Slowest relaxation of exchange of single quanta between equally spaced levels

N particles react by
A + C ⇌ 2B, k = 1 forward, 4 back
A + D ⇌ B + C, k = 2 forward, 2 back
A + E ⇌ B + D, k = 2 forward, 8 back
B + D ⇌ 2C, k = 12 forward, 3 back
B + E ⇌ C + D, k = 3 forward, 3 back
C + E ⇌ 2D, k = 3 forward, 12 back
at rates k·nn′/N, or k·n(n − 1)/N for like reactants. Bound the master equation's least nonzero decay rate Δ, over all compositions, as N → ∞.

All bounds are rounded outwards (lower ones down, upper ones up).

Write dp/dt = −Hp/N. Detailed balance holds at A:B:C:D:E = 2:1:2:1:2, so H is similar to a sum of positive terms hᵢⱼ, one for each pair of particles. It conserves n(B) + 2n(C) + 3n(D) + 4n(E). Two particles: H = [[1,−8], [−1,8]] on AC,BB; H = [[2,−2], [−2,2]] on AD,BC; H = [[2,−8,0], [−2,20,−6], [0,−12,6]] on AE,BD,CC; H = [[3,−3], [−3,3]] on BE,CD; H = [[3,−24], [−3,24]] on CE,DD; and H = 0 on any other pair. So a pair term has norm 27.

Upper bounds. The fractions obey a′ = −ac − 2ad − 2ae + 4b² + 2bc + 8bd, b′ = 2ac + 2ad + 2ae − 8b² − 2bc − 20bd − 3be + 3c² + 3cd, c′ = −ac + 2ad + 4b² − 2bc + 24bd + 3be − 6c² − 3cd − 3ce + 12d², d′ = −2ad + 2ae + 2bc − 20bd + 3be + 3c² − 3cd + 6ce − 24d², e′ = −2ae + 8bd − 3be + 3cd − 3ce + 12d². Near an equilibrium, linear observables are eigenfunctions up to an error of order 1/√N, so each nonzero eigenvalue x of the linearized dynamics is at least Δ. Among the species present, its matrix is minus the Jacobian. For absent species it is instead minus the rate matrix of one such particle in that background, which counts as lost when a reaction leaves two of them. A search for equilibria with low x gave these examples. By composition A:B:C:D:E,
1:0:0:0:0 has [[0,0,0,0,0], [0,0,0,0,0], [0,0,1,0,0], [0,0,0,2,0], [0,0,0,0,2]], x²(x − 1)(x − 2)² = 0, so Δ ≤ 1.
0:0:0:0:1 has [[2,0,0,0,0], [0,3,0,0,0], [0,0,3,0,0], [0,0,0,0,0], [0,0,0,0,0]], x²(x − 2)(x − 3)² = 0, so Δ ≤ 2.
1296:108:36:3:1 has [[44,−960,1080,1728,2592], [−80,1863,−2601,−540,−2268], [30,−867,1956,−5148,−216], [4,−15,−429,5004,−3132], [2,−21,−6,−1044,3024]]/1444, so Δ ≤ 1.485.
2:1:2:1:2 has [[8,−20,0,−4,4], [−10,46,−17,10,−1], [0,−34,37,−46,3], [−2,10,−23,78,−19], [4,−2,3,−38,13]]/8, x²(8x³ − 182x² + 1121x − 1791) = 0, so Δ ≤ 2.503.
1:1:4:4:16 has [[44,−48,−1,−6,2], [−48,152,−36,6,1], [−4,−144,111,−110,9], [−24,24,−110,226,−29], [32,16,36,−116,17]]/26, x²(8788x³ − 185900x² + 1082107x − 1542763) = 0, so Δ ≤ 2.122.

Lower bounds. H² sums products of pair terms that coincide (≥ 0), share one particle (T) or are disjoint (R ≥ 0). If T + tR ≥ κH for n particles and some fixed t, averaging over the n-subsets of N particles gives T + tR(n − 3)/(N − 3) ≥ κH(N − 2)/(n − 2). For large N the left side is at most H², so Δ ≥ κ/(n − 2). For n = 3, κ is the least generalized eigenvalue away from the zero mode. On the classes of connected states on which H acts:
AAC,ABB: H = [[2,−8], [−2,8]], T = [[2,−8], [−2,8]], κ = 1
AAD,ABC,BBB: H = [[4,−2,0], [−4,3,−24], [0,−1,24]], T = [[8,−6,48], [−12,24,−432], [4,−18,384]], κ² − 18κ + 30 = 0, κ = 9 − √51
AAE,ABD,ACC,BBC: H = [[4,−8,0,0], [−4,22,−6,−4], [0,−12,8,−8], [0,−2,−2,12]], T = [[8,−32,0,32], [−16,100,−16,−72], [0,−32,26,−40], [8,−36,−10,80]], 10κ³ − 119κ² + 344κ − 212 = 0, κ = 0.8466
ABE,ACD,BBD,BCC: H = [[5,−3,−16,0], [−3,6,−8,−4], [−2,−1,48,−6], [0,−2,−24,10]], T = [[28,1,−472,60], [1,26,−216,0], [−59,−27,1440,−188], [30,0,−752,128]], 85κ³ − 3112κ² + 17571κ − 23128 = 0, κ = 1.961
ACE,ADD,BBE,BCD,CCC: H = [[6,−24,−8,−8,0], [−3,28,0,−2,0], [−1,0,14,−3,0], [−2,−4,−6,25,−18], [0,0,0,−12,18]], T = [[22,−136,−40,0,0], [−17,200,36,−74,36], [−5,36,114,−91,54], [0,−148,−182,369,−306], [0,48,72,−204,216]], 70κ⁴ − 2267κ³ + 23208κ² − 93179κ + 123840 = 0, κ = 2.747
ADE,BCE,BDD,CCD: H = [[4,−2,−16,0], [−2,8,−24,−6], [−2,−3,64,−6], [0,−3,−24,12]], T = [[24,32,−688,60], [32,51,−904,60], [−86,−113,2720,−282], [30,30,−1128,162]], 11κ³ − 523κ² + 2317κ − 525 = 0, κ = 0.2395
AEE,BDE,CCE,CDD: H = [[4,−8,0,0], [−4,23,−6,−6], [0,−12,12,−24], [0,−3,−6,30]], T = [[8,−40,0,48], [−20,145,−18,−138], [0,−36,90,−288], [12,−69,−72,378]], 2κ³ − 39κ² + 177κ − 126 = 0, κ = 0.8719
BEE,CDE,DDD: H = [[6,−3,0], [−6,6,−72], [0,−3,72]], T = [[18,−18,216], [−36,171,−3672], [18,−153,3456]], κ² − 51κ + 135 = 0, κ = (51 − 3√229)/2
CEE,DDE: H = [[6,−24], [−6,24]], T = [[18,−72], [−18,72]], κ = 3
So Δ ≥ 0.239.
For n = 4, t = 1, κ is the least generalized eigenvalue away from the zero mode. On the worst classes of connected states on which H acts:
AAAE,AABD,AACC,ABBC,BBBB: H = [[6,−8,0,0,0], [−6,24,−6,−4,0], [0,−12,10,−8,0], [0,−4,−4,13,−48], [0,0,0,−1,48]], T + R = [[24,−64,0,32,0], [−48,208,−32,−84,192], [0,−64,60,−64,384], [24,−84,−32,168,−2496], [0,4,4,−52,1920]], 11κ⁴ − 648κ³ + 9268κ² − 43224κ + 52256 = 0, κ = 1.852
ADEE,BCEE,BDDE,CCDE,CDDD: H = [[6,−2,−16,0,0], [−2,14,−24,−6,0], [−4,−6,67,−6,−9], [0,−6,−24,18,−72], [0,0,−3,−6,81]], T + R = [[56,64,−768,60,144], [64,174,−1120,−12,648], [−192,−280,3226,−264,−846], [60,−12,−1056,630,−4968], [12,54,−282,−414,5022]], κ = 1.956
AEEE,BDEE,CCEE,CDDE,DDDD: H = [[6,−8,0,0,0], [−6,26,−6,−6,0], [0,−12,18,−24,0], [0,−6,−12,33,−144], [0,0,0,−3,144]], T + R = [[24,−80,0,48,0], [−60,308,−36,−174,864], [0,−72,252,−504,3456], [36,−174,−252,1080,−21600], [0,18,36,−450,17280]], 7κ⁴ − 1060κ³ + 27582κ² − 211716κ + 311472 = 0, κ = 1.914
So Δ ≥ 0.926.

Lower bounds on Δ as n grows. Knabe's version uses only the n-particle gap ε and the pair term's norm, and the other columns are κ/(n − 2):
n | largest matrix | gap ε of H ≥ | Knabe (ε − 27)/(n − 2) | t = 0 | t = 1 | t = 100 | seconds
3 | 5 | 4.537 | none | 0.239 | 0.239 | 0.239 | 0.07
4 | 8 | 5.724 | none | 0.671 | 0.926 | 0.960 | 0.1
5 | 12 | 6.961 | none | 0.853 | 0.984 | 1 | 0.1
7 | 24 | 9.55 | none | 1 | 1 | 1 | 0.3
10 | 55 | 13.63 | none | 1 | 1 | 1 | 0.9
15 | 150 | 20.77 | none | 0.999999 | 0.999999 | 0.999999 | 2

So Δ = 1 exactly. A worst state (uncertified) at n = 15, t = 100 has mean composition 91:5:4:≈0:≈0%, against 100:0:0:0:0% for the best equilibrium above.